Proving Temple's hypothesis for ¹A₁, ³A₁ and ³B₂ in LiHe₂⁵⁺ (equilateral triangle, R = 0.6 bohr)

Two electrons move in the continuum around fixed nuclei: Li, He(1) and He(2) form an equilateral triangle of side R, where R = 0.6. In atomic units Ĥ = h₁ + h₂ + 1/r₁₂, with h = −∇²/2 − 3/r_Li − 2/r_He(1) − 2/r_He(2). Energies omit the nuclear repulsion, 4/0.6 + 2·6/0.6 ≈ 26.667. The point group is C2v, with Li at (0, 0, 0.30), He(1) at (0, 0.30, −0.22) and He(2) at (0, −0.30, −0.22). In each of the sectors ¹A₁ (totally symmetric), ³A₁ and ³B₂ (transforming like y), the levels are E₀ ≤ E₁ ≤ …, with each multiplet counted once. How much repulsion must a bound on E₁ keep for Temple's inequality to bound E₀?

Bounds are rounded outwards (lower ones and ρ down, upper ones up). Gaps and widths come from the printed numbers, and the gaps are rounded up.

For a normalized ψ of K symmetrized correlated Gaussians, λ = ⟨Ĥ⟩ is an upper bound and r = (Ĥ − λ)ψ is the residual. If λ < ρ ≤ E₁, then (Ĥ − E₀)(Ĥ − ρ) ≥ 0, which gives Temple's E₀ ≥ λ − ‖r‖²/(ρ − λ). Even with half its kinetic energy, h is certified to stay above −16.4. So with T the electrons' kinetic energy and any s > 0, Ĥ + c ≥ (T + s)/2 for c = 32.8 + s/2. Dividing the product by Ĥ + c discounts the residual's short wavelengths, and gives the weighted bound E₀ ≥ λ − μ(ρ + c)/(ρ − λ) for a certified μ ≥ 2⟨r|(T + s)⁻¹|r⟩. Both norms are rounded up far enough to cover the rounding of λ.

The states of h below −1.16 are counted by the eigenvalues above 1 of its Birman–Schwinger kernel. Expanding that in 1950 Sturmians, with a bound on the rest, shows that eigenvalue number 31 is at most 0.938, so there are only 30: 13×a₁ + 7×b₂ + 7×b₁ + 3×a₂. Gaussian orbitals |i⟩ approximate those, and 4×a₁ + 2×b₂ + a₂ + 2×b₁ more, marked °, allow for correlation. Bounds on their residuals prove h ≥ Σ eᵢ|i⟩⟨i| − 1.16(1 − P), where P projects on all 39. These are the main ones used below, with their radius about the centre of charge, their mean inverse distance from each kind of centre (which shows where they sit) and their e:

orbital | √⟨r²⟩ | ⟨1/r_Li⟩ | ⟨1/r_He(1)⟩ | e
1a₁ | 0.491 | 2.90 | 2.15 | −11.791
2a₁ | 0.755 | 2.07 | 1.73 | −6.590
1b₂ | 0.826 | 1.39 | 1.77 | −5.977
3a₁ | 1.4 | 1.07 | 0.94 | −4.126
4a₁ | 1.7 | 0.85 | 0.84 | −2.891
2b₂ | 1.5 | 0.84 | 0.86 | −2.866
5a₁ | 1.8 | 0.79 | 0.73 | −2.719
3b₂ | 2.0 | 0.67 | 0.74 | −2.618
7a₁ | 2.7 | 0.55 | 0.51 | −2.077
4b₂ | 3.1 | 0.46 | 0.47 | −1.591
11a₁ | 3.3 | 0.44 | 0.42 | −1.522
13a₁ | 4.5 | 0.34 | 0.32 | −1.247
8b₂° | 1.5 | 1.60 | 1.79 | −0.395
15a₁° | 1.6 | 1.99 | 1.79 | −0.285
9b₂° | 1.7 | 1.40 | 1.93 | −0.218
17a₁° | 1.8 | 2.22 | 1.33 | 0.219

Without repulsion a configuration has its bare energy, the sum of its e. A state with an electron outside P is only known to lie above −11.791 − 1.16 = −12.951, a ceiling on every bound from these orbitals. Bazley's projection restores part of the repulsion: by Cauchy–Schwarz, 1/r₁₂ is at least the operator that is (Q r₁₂ Q)⁻¹ on a set Q of configurations and 0 elsewhere, so that replacement lowers every level. A bound is set either by an eigenvalue of the matrix inside Q or by something left outside. Q starts from the lowest two configurations. Each later step adds the lowest one outside if that holds the bound down, and otherwise the one that gains most at that step. The first few give a certificate: with their bare energies D on a diagonal and a rounded matrix M ≥ Q r₁₂ Q, completing squares in D + M⁻¹ − x leaves as many negative ones as there are eigenvalues below x. That is done with the exact M⁻¹ and shown rounded, without terms under 0.0005, and rounding M and x can leave it a little below the table's row for the same configurations. The conclusions use each table's last row, and not these short certificates. Each table also shows how far below λ the two bounds on E₀ fall with that ρ, rounded up.

¹A₁ has 17·18/2 (a₁⊗a₁) + 9·10/2 (b₂⊗b₂) + 9·10/2 (b₁⊗b₁) + 4·5/2 (a₂⊗a₂) = 253 configurations. With K = 256 (68 s), λ = −21.5909759, ‖r‖² = 0.354, s = 5, c = 35.3 and μ = 3.49×10⁻⁶.

added to Q | its bare energy | ρ set by | ρ | ρ − λ | Temple gap | weighted gap
nothing |  | 1a₁ 2a₁ | −18.381 | 3.2099759 | 0.111 | 0.0000184
(1a₁)² | −11.791 − 11.791 = −23.582 | 1a₁ 2a₁ | −18.381 | 3.2099759 | 0.111 | 0.0000184
1a₁ 2a₁ | −11.791 − 6.590 = −18.381 | Q's matrix | −16.972 | 4.6189759 | 0.0767 | 0.0000139
1a₁ 4a₁ | −11.791 − 2.891 = −14.682 | Q's matrix | −16.943 | 4.6479759 | 0.0762 | 0.0000138
1a₁ 15a₁° | −11.791 − 0.285 = −12.076 | Q's matrix | −16.915 | 4.6759759 | 0.0758 | 0.0000138
1a₁ 5a₁ | −11.791 − 2.719 = −14.510 | Q's matrix | −16.888 | 4.7029759 | 0.0753 | 0.0000137
1a₁ 11a₁ | −11.791 − 1.522 = −13.313 | Q's matrix | −16.872 | 4.7189759 | 0.0751 | 0.0000137
all 253 |  | Q's matrix | −16.724 | 4.8669759 | 0.0728 | 0.0000134

Dropping the repulsion already gives ρ > λ. For the first three, with x = −16.946:

rows of M | rows of M⁻¹, to four decimals | diagonal of D + M⁻¹ − x
0.629  −0.047  −0.004 | 1.5980  0.1087  0.0154 | −5.0380
−0.047  0.715  −0.171 | 0.1087  1.4421  0.1518 | 0.0071
−0.004  −0.171  1.627 | 0.0154  0.1518  0.6306 | 2.8946

The quadratic form is about −5.038(v₁ − 0.022v₂ − 0.003v₃)² + 2.895(v₃ + 0.053v₂)² + 0.0014v₂². Outside Q nothing is below 1a₁ 3a₁ at −15.917, so E₁ ≥ −16.946, against the table's −16.943.

³A₁ has 17·16/2 (a₁⊗a₁) + 9·8/2 (b₂⊗b₂) + 9·8/2 (b₁⊗b₁) + 4·3/2 (a₂⊗a₂) = 214 configurations. With K = 256 (67 s), λ = −17.166581, ‖r‖² = 0.493, s = 10, c = 37.8 and μ = 9.45×10⁻⁶.

added to Q | its bare energy | ρ set by | ρ | ρ − λ | Temple gap | weighted gap
nothing |  | 1a₁ 3a₁ | −15.917 | 1.249581 | 0.395 | 0.000166
1a₁ 2a₁ | −11.791 − 6.590 = −18.381 | 1a₁ 3a₁ | −15.917 | 1.249581 | 0.395 | 0.000166
1a₁ 3a₁ | −11.791 − 4.126 = −15.917 | Q's matrix | −15.178 | 1.988581 | 0.248 | 0.000108
1a₁ 7a₁ | −11.791 − 2.077 = −13.868 | Q's matrix | −15.158 | 2.008581 | 0.246 | 0.000107
1a₁ 17a₁° | −11.791 + 0.219 = −11.572 | Q's matrix | −15.141 | 2.025581 | 0.244 | 0.000106
1a₁ 13a₁ | −11.791 − 1.247 = −13.038 | Q's matrix | −15.127 | 2.039581 | 0.242 | 0.000106
2a₁ 5a₁ | −6.590 − 2.719 = −9.309 | Q's matrix | −15.124 | 2.042581 | 0.242 | 0.000105
all 214 |  | Q's matrix | −15.099 | 2.067581 | 0.239 | 0.000104

Dropping the repulsion already gives ρ > λ. For the first three, with x = −15.159:

rows of M | rows of M⁻¹, to four decimals | diagonal of D + M⁻¹ − x
0.938  −0.020  −0.005 | 1.0665  0.0169  0.0044 | −2.1555
−0.020  1.354  −0.349 | 0.0169  0.7657  0.1044 | 0.0077
−0.005  −0.349  2.560 | 0.0044  0.1044  0.4049 | 1.6959

The quadratic form is about −2.156(v₁ − 0.008v₂ − 0.002v₃)² + 1.696(v₃ + 0.062v₂)² + 0.0014v₂². Outside Q nothing is below 1a₁ 4a₁ at −14.682, so E₁ ≥ −15.159, against the table's −15.158.

³B₂ has 17·9 (a₁⊗b₂) + 9·4 (b₁⊗a₂) = 189 configurations. With K = 256 (69 s), λ = −16.6001474, ‖r‖² = 0.356, s = 10, c = 37.8 and μ = 9.20×10⁻⁶.

added to Q | its bare energy | ρ set by | ρ | ρ − λ | Temple gap | weighted gap
nothing |  | 1a₁ 2b₂ | −14.657 | 1.9431474 | 0.184 | 0.0001096
1a₁ 1b₂ | −11.791 − 5.977 = −17.768 | 1a₁ 2b₂ | −14.657 | 1.9431474 | 0.184 | 0.0001096
1a₁ 2b₂ | −11.791 − 2.866 = −14.657 | 1a₁ 3b₂ | −14.409 | 2.1911474 | 0.163 | 0.0000983
1a₁ 3b₂ | −11.791 − 2.618 = −14.409 | Q's matrix | −13.991 | 2.6091474 | 0.137 | 0.0000840
1a₁ 4b₂ | −11.791 − 1.591 = −13.382 | Q's matrix | −13.972 | 2.6281474 | 0.136 | 0.0000835
1a₁ 8b₂° | −11.791 − 0.395 = −12.186 | Q's matrix | −13.955 | 2.6451474 | 0.135 | 0.0000830
1a₁ 9b₂° | −11.791 − 0.218 = −12.009 | Q's matrix | −13.950 | 2.6501474 | 0.135 | 0.0000828
all 189 |  | Q's matrix | −13.934 | 2.6661474 | 0.134 | 0.0000824

Dropping the repulsion already gives ρ > λ. For the first three, with x = −13.992:

rows of M | rows of M⁻¹, to four decimals | diagonal of D + M⁻¹ − x
0.976  −0.055  −0.195 | 1.0474  0.0327  0.1047 | −2.7286
−0.055  1.497  0.083 | 0.0327  0.6706  −0.0256 | 0.0056
−0.195  0.083  1.924 | 0.1047  −0.0256  0.5315 | 0.1145

The quadratic form is about −2.729(v₁ − 0.012v₂ − 0.038v₃)² + 0.118(v₃ − 0.206v₂)² + 0.0010v₂². Outside Q nothing is below 1a₁ 4b₂ at −13.382, so E₁ ≥ −13.992, against the table's −13.991.

Below, E₀ is enclosed by λ and the smallest gap. Separate Ritz calculations bound E₁ from above. The width of E₀'s enclosure is given relative to the ionization energy (the ion's ground energy, from a separate trial function, less this level's upper bound: −11.788 + 21.590 = 9.802 for ¹A₁, −11.788 + 17.166 = 5.378 for ³A₁, −11.788 + 16.600 = 4.812 for ³B₂).

sector | leading configurations of E₀ → E₁ (uncertified) | E₀ | width | E₁ | E₁ − E₀
¹A₁ | (1a₁)² (99%) → 1a₁ 2a₁ (97%) | [−21.5909893, −21.5909759] | 0.00014% | [−16.724, −16.602] | [4.866, 4.989]
³A₁ | 1a₁ 2a₁ (over 99%) → 1a₁ 3a₁ (98%) | [−17.166685, −17.166581] | 0.0019% | [−15.099, −15.084] | [2.067, 2.083]
³B₂ | 1a₁ 1b₂ (99%) → 1a₁ 2b₂ (91%) | [−16.6002298, −16.6001474] | 0.0017% | [−13.934, −13.902] | [2.666, 2.699]

The second Ritz value of ψ's Gaussians, −16.593 in ¹A₁ and −13.832 in ³B₂, is above E₁ and would be a false ρ. The lowest triplet is ³A₁, as the same methods give ³B₂ ≥ −16.6002298, ³B₁ ≥ −15.750 and ³A₂ ≥ −13.775.